A moment bootstrap for the Kondo lattice model on the triangular lattice at n = 3/4

Spin-½ electrons move on an infinite two-dimensional lattice. Each site i also has a localized spin ½, labelled i′. The bond vectors, in the lattice basis, are (1,0), (0,1), (1,1). Each site has six bonds.

  H = −Σ_bonds t T_ij + Σ_sites J_K S_i·S_i′,

with T_ij = Σ_σ (c†_iσ c_jσ + h.c.), n_i = n_i↑ + n_i↓ and S_i the spin at i. Here t = 1 and J_K = 6. There are n = 3/4 electrons per site, and e is the ground-state energy per site. Which families of operators raise the lower bound on e most?

Bounds on e are rounded outwards (lower ones down, upper ones up). Gaps and percentages come from the rounded bounds.

For any operators O_a, the matrix ⟨O_a† O_b⟩ is positive semidefinite. The expectation values (moments) of a ground state averaged over the symmetries of H obey this. So the least energy of all symmetric moments that do, and that have the given density, is a lower bound, which a sum of squares certifies. Sites are named by position, so 10 is the site at (1,0). The equation of motion
  [c↑(11), H] = −[c↑(00) + c↑(01) + c↑(10) + c↑(12) + c↑(21) + c↑(22)] + 3(S(11′)·σ c(11))↑
suggests which O to try, with σ the Pauli matrices.

Positive density matrices on single bonds, kept throughout, give e ≥ −5.8203. At that optimum the amplitudes g = ⟨c†_i↑ c_j↑⟩ around the unprimed orbital of a site have Σg² = 6 × 0.316² ≈ 0.599, above Pauli's limit ⟨n↑⟩(1 − ⟨n↑⟩) = 0.375 × 0.625 ≈ 0.234. Operators are taken from windows: those of radius 0 to 2, counted in bonds, around the sites 00 01 10 11 hold 4, 14 and 30 sites. Taking as O every c_i and c†_i in the largest window gives −5.2545. That optimum has Σg² = 6 × 0.1785² ≈ 0.191. The orbital is empty, spin up, spin down or doubly occupied with probabilities 0.268, 0.357, 0.357 and 0.018, for which Cauchy–Schwarz allows 0.357(√0.268 + √0.018)² ≈ 0.152, so no state has these moments. Adding b_iσ = (2n_i,−σ − 1)c_iσ and S_i′ c_i gives −4.1508. With windows of radius 0, 1 and 2 this bound is −4.6073, −4.1640 and −4.1508.

Upper bounds come from trial states. Uncorrelated sites, filled at random so as to minimize just the on-site terms, have energy −3.375. A Fermi sea among frozen local spins (hardly any net spin) gives e ≤ −2.4812. Separate strips holding 2/3 of the bonds, in matrix-product states of bond dimension 120, give e ≤ −3.8449. A gap is the distance from a lower bound to −3.8449, relative to the energy −3.375 + 3.8449 = 0.4699 gained over the uncorrelated sites.

Each round now tries every remaining family and keeps the best. One-site operators fill the window of radius 1, and the others that of radius 0, which has 5 bonds. Here a pair i, j is a bond; a triple i, j, k is any three connected sites; l is two bonds from i; ñ_i = n_i − 1. Adjoints and all spin components are included, and an index may be primed. A ground state also has ⟨[H, O]⟩ = 0, which is tried for number-conserving O of low degree whose equation needs no new moments. Each entry is the rise of the rounded lower bound, in percent of the distance 0.3059 from −4.1508 to the upper bound, and 0 stands for anything under 0.05.
family | new moments at first | round 1 | round 2 | round 3 | round 4 | round 5 | round 6
{n_i, n_i², S_i S_i′, S_i, c†_i c_j} | 108 | 0 | 0 | 0 | 0 | 0 | 0
{c_i c_i, c_i c_j} | 18 | 0 | 0 | 0 | 0 | 0 | 0
ñ_i c_j | 75 | 0.6 | 2.1 | kept | kept | kept | kept
S_i c_j | 209 | 3.5 | kept | kept | kept | kept | kept
c†_i c_j c_j | 76 | 0.5 | 0.7 | 1.3 | kept | kept | kept
S_i S_j | 42 | 0 | 0 | 0 | 0 | 0 | 0
c†_i c_j c_k | 439 | 0 | 0.4 | 1.1 | 1.2 | 1.0 | kept
c_i c_j c_k | 24 | 0 | 0 | 0 | 0 | 0 | 0
c_i c_l | 2 | 0 | 0 | 0 | 0 | 0 | 0
S_i c_l | 128 | 1.4 | 0.7 | 0.4 | 0.3 | 0.4 | 0.5
S_i S_l | 8 | 0 | 0 | 0 | 0 | 0 | 0
⟨[H, O]⟩ = 0 | 0 | no equations | 0.3 | 0.2 | 1.8 | kept | kept
Once c†_i c_j c_j is in, the gain from ⟨[H, O]⟩ = 0 grows from 0.2% to 1.8%. Once S_i c_j is in, the gain from ñ_i c_j grows from 0.6% to 2.1%.

In the ladder each row adds to those above it. The last columns are some uncertified means at one optimum. Sums and limits use their unrounded values.
added | moments | largest matrix | seconds for this solve alone | lower bound | gap | S_i·S_i′ | T_ij | Σg² | its Cauchy–Schwarz limit
bonds only | 36 | 10 | <0.1 | −5.8203 | 420% | −0.338 | 1.264 | 0.599 | 0.220
c_i | 49 | 30 | <0.1 | −5.2545 | 300% | −0.519 | 0.714 | 0.191 | 0.152
{b_i, S_i′ c_i} | 127 | 90 | 0.5 | −4.1508 | 65% | −0.505 | 0.373 | 0.052 | 0.141
S_i c_j | 336 | 110 | 1 | −4.1401 | 63% | −0.504 | 0.372 | 0.052 | 0.142
ñ_i c_j | 422 | 120 | 2 | −4.1337 | 61% | −0.502 | 0.374 | 0.052 | 0.147
c†_i c_j c_j | 505 | 130 | 2 | −4.1297 | 61% | −0.501 | 0.375 | 0.053 | 0.148
⟨[H, O]⟩ = 0 | 505 | 130 | 2 | −4.1242 | 59% | −0.506 | 0.363 | 0.049 | 0.148
c†_i c_j c_k | 895 | 154 | 6 | −4.1212 | 59% | −0.506 | 0.361 | 0.049 | 0.148
S_i c_l | 1010 | 158 | 7 | −4.1197 | 58% | −0.507 | 0.360 | 0.048 | 0.148
all the others at once | 1286 | 158 | 8 | −4.1194 | 58% | −0.507 | 0.359 | 0.048 | 0.148

From the bound −4.1197 after round 6, leaving out {b_i, S_i′ c_i} costs 0.5974; c_i costs 0.4442; S_i c_j costs 0.0171; ñ_i c_j costs 0.0145; c†_i c_j c_j costs 0.0075; ⟨[H, O]⟩ = 0 costs 0.0050; c†_i c_j c_k costs 0.0033; S_i c_l costs 0.0015.

The gap 0.2745 of the best bound splits among the terms of H by the difference of their uncertified means:
term | coefficient per site | mean in the bound | in the best trial state | part of the gap
S_i·S_i′ | 6 | −0.5070 | −0.5272 | −0.121
T_ij | −3 | 0.3591 | 0.2272 | 0.396

Result: −4.1194 ≤ e ≤ −3.8449, a gap of 58%.